Temple and Schur bounds for Mn₅ as an edge-capped square

Sites 1, 2, 3, 4 are Mn⁴⁺ (s = 3/2); site 5 is Mn³⁺ (s = 2). H = Σ J Sᵢ·Sⱼ over 6 bonds (model values, cm⁻¹):
J = 60 on 1–5, 2–5
J = 12 on 3–4
J = 11 on 1–4
J = 10 on 1–2, 2–3
Bound E(S), the lowest energy of total spin S, and find the ground state's spin.

Bounds are rounded outwards (lower ones down, upper ones up), and the squared elements w and the terms of Schur's sum are rounded up. Errors and differences come from the printed numbers.

With S(…) summing spins, H is H₀ = 10 S₁·S₂ + 60 S(1,2)·S₅ + 12 S₃·S₄ plus V = 11 S₁·S₄ + 10 S₂·S₃. If S(1,2), S(1,2,5) and S(3,4) have spins a, b and c, H₀ has Kambe's levels ε = −25 a(a+1) + 30 b(b+1) + 6 c(c+1) − 262.5. Piece by piece,
  11 S₁·S₄ ≥ −11×(3/2)×(3/2 + 1) = −41.25
  10 S₂·S₃ ≥ −10×(3/2)×(3/2 + 1) = −37.5
So V ≥ −41.25 − 37.5 = −78.75.

By Weyl, a sector's nth level is at least its nth ε − 78.75; ρ is this bound for n = 2. Its first Kambe state has ⟨H⟩ = η ≥ E, where each bond of V adds J × projection factors × the dot product of the groups it joins. V's squared elements w to other states follow from 6j symbols, and only nonzero ones are listed. Temple gives E ≥ η − Σw/(ρ − η) if η < ρ. The Schur complement gives E ≥ L if L < ρ and Σ w/(ε − 78.75 − L) ≤ η − L.

S = 0, 11 multiplets: (a, b, c) = (3, 1, 1) at ε = −490.5, (2, 0, 0) at −412.5, (3, 2, 2) at −346.5, (2, 1, 1) at −340.5, …
  η = −490.5 + 11×(1/2)×(−2) + 10×(1/2)×(−2) = −511.5, and ρ = −491.25.
  To (2, 0, 0) at −412.5: w = (11 + 10)²×21/16 < 578.82
  To (3, 2, 2) at −346.5: w = (11 − 10)²×6/5 = 1.2
  To (2, 1, 1) at −340.5: w = (11 − 10)²×7/40 = 0.175
  To (2, 2, 2) at −196.5: w = (11 + 10)²×3/50 = 26.46
  Temple: E ≥ −511.5 − 606.655/20.25 ≥ −541.46.
  Schur: L = −527.56 works, as 578.82/36.31 + 1.2/102.31 + 0.175/108.31 + 26.46/252.31 ≤ 15.9411 + 0.0118 + 0.0017 + 0.1049 = 16.0595 ≤ 16.06.

S = 1, 30 multiplets: (a, b, c) = (3, 1, 0) at ε = −502.5, (3, 1, 1) at −490.5, (3, 1, 2) at −466.5, (2, 0, 1) at −400.5, …
  η = −502.5 + 0 + 0 = −502.5, and ρ = −569.25.
  To (3, 1, 1) at −490.5: w = (11 − 10)²×5/2 = 2.5
  To (2, 0, 1) at −400.5: w = (11 + 10)²×7/16 < 193
  To (3, 2, 1) at −370.5: w = (11 − 10)²×5/4 = 1.25
  To (2, 1, 1) at −340.5: w = (11 + 10)²×7/16 < 193
  To (2, 2, 1) at −220.5: w = (11 + 10)²×1/16 < 27.57
  Temple fails, as η ≥ ρ.
  Schur: L = −569.29 works, as 2.5/0.04 + 193/90.04 + 1.25/120.04 + 193/150.04 + 27.57/270.04 ≤ 62.5 + 2.144 + 0.011 + 1.287 + 0.103 = 66.045 ≤ 66.79.

S = 2, 40 multiplets: (a, b, c) = (3, 1, 1) at ε = −490.5, (3, 1, 2) at −466.5, (3, 1, 3) at −430.5, (3, 2, 0) at −382.5, …
  η = −490.5 + 11×(1/2) + 10×(1/2) = −480, and ρ = −545.25.
  To (3, 1, 2) at −466.5: w = (11 − 10)²×9/5 = 1.8
  To (3, 2, 0) at −382.5: w = (11 − 10)²×3/4 = 0.75
  To (2, 0, 2) at −376.5: w = (11 + 10)²×21/50 = 185.22
  To (3, 2, 1) at −370.5: w = (11 + 10)²×9/40 = 99.225
  To (3, 2, 2) at −346.5: w = (11 − 10)²×21/50 = 0.42
  To (2, 1, 1) at −340.5: w = (11 − 10)²×7/160 = 0.04375
  To (2, 1, 2) at −316.5: w = (11 + 10)²×63/200 < 139
  To (2, 2, 0) at −232.5: w = (11 + 10)²×3/80 < 16.54
  To (2, 2, 1) at −220.5: w = (11 − 10)²×9/800 = 0.01125
  To (2, 2, 2) at −196.5: w = (11 + 10)²×21/1000 = 9.261
  Temple fails, as η ≥ ρ.
  Schur: L = −545.28 works, as 1.8/0.03 + 0.75/84.03 + 185.22/90.03 + 99.225/96.03 + 0.42/120.03 + 0.04375/126.03 + 139/150.03 + 16.54/234.03 + 0.01125/246.03 + 9.261/270.03 ≤ 60 + 0.009 + 2.058 + 1.034 + 0.004 + 0.001 + 0.927 + 0.071 + 0.001 + 0.035 = 64.14 ≤ 65.28.

S = 3, 39 multiplets: (a, b, c) = (3, 1, 2) at ε = −466.5, (3, 1, 3) at −430.5, (3, 2, 1) at −370.5, (3, 2, 2) at −346.5, …
  η = −466.5 + 11×(1/2)×2 + 10×(1/2)×2 = −445.5, and ρ = −509.25.
  To (3, 1, 3) at −430.5: w = (11 − 10)²×1 = 1
  To (3, 2, 1) at −370.5: w = (11 − 10)²×18/25 = 0.72
  To (3, 2, 2) at −346.5: w = (11 + 10)²×3/5 = 264.6
  To (2, 0, 3) at −340.5: w = (11 + 10)²×21/80 < 115.8
  To (2, 1, 2) at −316.5: w = (11 − 10)²×7/40 = 0.175
  To (3, 2, 3) at −310.5: w = (11 − 10)²×9/50 = 0.18
  To (2, 1, 3) at −280.5: w = (11 + 10)²×7/40 = 77.175
  To (2, 2, 1) at −220.5: w = (11 + 10)²×9/250 = 15.876
  To (2, 2, 2) at −196.5: w = (11 − 10)²×3/100 = 0.03
  To (2, 2, 3) at −160.5: w = (11 + 10)²×9/1000 = 3.969
  Temple fails, as η ≥ ρ.
  Schur: L = −509.27 works, as 1/0.02 + 0.72/60.02 + 264.6/84.02 + 115.8/90.02 + 0.175/114.02 + 0.18/120.02 + 77.175/150.02 + 15.876/210.02 + 0.03/234.02 + 3.969/270.02 ≤ 50 + 0.012 + 3.15 + 1.287 + 0.002 + 0.002 + 0.515 + 0.076 + 0.001 + 0.015 = 55.06 ≤ 63.77.

Diagonalization certifies −517.2630 ≤ E(0) ≤ −517.2629. Errors from that upper end, relative to η − E ≈ −511.5 + 517.2629 = 5.7629, with Schur and Ritz keeping the lowest Kambe states exactly:
  Weyl: ≥ −569.25 (902%)
  Temple: ≥ −541.46 (420%)
  1 state: ≥ −527.56 (179%), ≤ −511.5 (100%)
  2 states: ≥ −517.326 (1.1%), ≤ −517.03 (4.0%)
  3 states: ≥ −517.322 (1.0%), ≤ −517.04 (3.9%)
  5 states: ≥ −517.289 (0.45%), ≤ −517.165 (1.7%)
  9 states: ≥ −517.2630 (<0.01%), ≤ −517.2629 (<0.01%)
Second-order perturbation theory, −511.5 − 578.82/78 − 1.2/144 − 0.175/150 − 26.46/294 ≈ −519.02, is too low by 30% of η − E.

For other spins Weyl gives E(4) ≥ −509.25 from (3, 1, 3), E(5) ≥ −389.25 from (3, 2, 3), E(6) ≥ −209.25 from (3, 3, 3), and no less for the rest. That leaves S = 0, 1 and 2 open. With every sector diagonalized, E(0) ≤ −517.2629 and any other spin has E ≥ −506.499, so 0 is lowest, by at least 10.7639 cm⁻¹.